A ±J spin glass on the square bilayer, repeating every 18 sites

The infinite square bilayer consists of the integer points (x, y, z) with z = 0 or 1, with metric R² = x² + y² + z². Spins σ = ±1 have H = −Σ J σσ′, with bonds on the pairs at R² = 1. The couplings have periods (3,0,0) and (0,3,0). A cell's sites are a (0,0,0), b (1,0,0), c (2,0,0), d (0,1,0), e (1,1,0), f (2,1,0), g (0,2,0), h (1,2,0), i (2,2,0), j (0,0,1), k (1,0,1), l (2,0,1), m (0,1,1), n (1,1,1), o (2,1,1), p (0,2,1), q (1,2,1), r (2,2,1). Two letters name a bond, which may cross into the next cell. Unless listed, J = 1.

Sample 1: J = −1 on ab, cf, cl, hq, kl, kq, mp, no, pq.
Sample 2: J = −1 on ab, be, bk, cl, eh, lr, mp, or, pq.
Sample 3: J = −1 on ag, be, bk, fi, fo, hi, hq, jp, kl, kn, mp.
Sample 4: J = −1 on ac, bh, cf, cl, dm, fo, gh, gi, ir, jm, kn, lo, mp, no, or, pq, pr, qr.

Bound each sample's ground-state energy per cell, E₀, over all configurations of the infinite lattice.

Per cell, E = −S + 2W, where S is the sum of the strengths |J|, and W is that sum over the broken (positive) terms. A loop with a negative product of J is frustrated: it must break a bond. If such loops are weighted so that those through each term add to at most its strength, their total weight is at most W. Those tried here repeat no letter, and loops must close in the infinite lattice.

Sample 1 has S = 45. Its shortest candidates have 4 terms (abed, abhg, abkj, acfd, aclj, bcfe, cirl, dgpm, efon, ehqn, hirq, morp, norq), and the best weights give W ≥ 6. Breaking ab, ac, ef, ir, mp, nq in every cell would pay for these, but gives adfcig no break. Allowing up to 6 terms (115 candidates) gives 7.
The certificate puts weight 1/2 on abed, abhg, acfd, bcfe, cirl, dgpm, ehqn, efon, morp, norq, agiclj, acbklj, bhirlk, gihqrp. So E₀ ≥ −45 + 2·7 = −31.
Setting σ = −1 only on f, i, l, o, q, r, and reversing all spins with each step of (3,0,0), breaks ab, ac, ci, ef, hi, mp, nq, so W = 7 and E₀ = −31. The shortest loops proved 86% of W. A ground state can break terms with spare strength only at zero density, and here these are de, df, dg, dm, eh, fi, fo, gh, jk, jm, jp, kn, kq, lo, mn, mo, pq.

Sample 2 has S = 45. Its shortest candidates have 4 terms (abhg, aclj, bcfe, bhqk, cfol, dehg, dgpm, efih, ehqn, firo, ghqp, jkqp, jlrp, klrq, norq), and the best weights give W ≥ 7. Breaking cf, dm, eh, gh, jl, kq, or in every cell would pay for these, but gives adgpmj no break. Allowing up to 6 terms (111 candidates) gives 8.
The certificate puts weight 1/2 on abhg, dgpm, ehqn, efih, firo, jkqp, klrq, norq, agiclj, acbklj, aclomd, befcih, bcfonk, denmpg, ghqpri, jmolrp. So E₀ ≥ −45 + 2·8 = −29.
Setting σ = +1 only on b breaks bc, bh, cl, eh, lr, mp, or, pq, so W = 8 and E₀ = −29. The shortest loops proved 88% of W. Strength is spare on ab, ad, be, de, df, jk, jm, kn, mn.

Sample 3 has S = 45. Its shortest candidates have 4 terms (abed, abhg, abkj, acig, bcfe, bcih, benk, cfol, dfig, dfom, dgpm, efon, ehqn, ghqp, jknm, jkqp, jlrp, klrq, mnqp, morp), and the best weights give W ≥ 8. Breaking be, bh, fo, gi, hq, jk, lr, mp in every cell would pay for these, but gives acirpj no break. Allowing up to 6 terms (130 candidates) gives 9.
The certificate puts weight 1/2 on abed, abhg, acig, bcfe, bcih, cfol, dgpm, dfig, ghqp, jknm, jkqp, jlrp, klrq, morp, adfomj, dehqnm, ehiron, efirqn. So E₀ ≥ −45 + 2·9 = −27.
Setting σ = +1 only on g, i, k, p, q, r breaks be, ci, dg, fo, gh, jk, lr, nq, or, so W = 9 and E₀ = −27. The shortest loops proved 89% of W. Strength is spare on ac, aj, bk, cl, jl, kl, kn, lo, no.

Sample 4 has S = 45. Its shortest candidates have 4 terms (bcfe, bcih, bclk, benk, bhqk, dehg, denm, dfig, firo, girp, jkqp, jlrp, klon, klrq, morp, norq), and the best weights give W ≥ 13/2. Breaking bc, kq, pr in every cell and de, dg, en, fi, kn, no, or in 1/2 of the cells would pay for these, but gives abehgd only 1/2 of a break. Allowing up to 6 terms (110 candidates) gives 7.
The certificate puts weight 1 on bcih, denm, dfig, jlrp, klon, abkqpg, eforqh. So E₀ ≥ −45 + 2·7 = −31.
Setting σ = +1 only on c, h, i, m, n, o, q breaks bc, eh, en, fi, kq, no, pr, so W = 7 and E₀ = −31. The shortest loops proved 93% of W. Strength is spare on ac, ad, aj, be, cf, cl, gh, ir, jk, jm, mo, mp, nq.

All this took 4 s.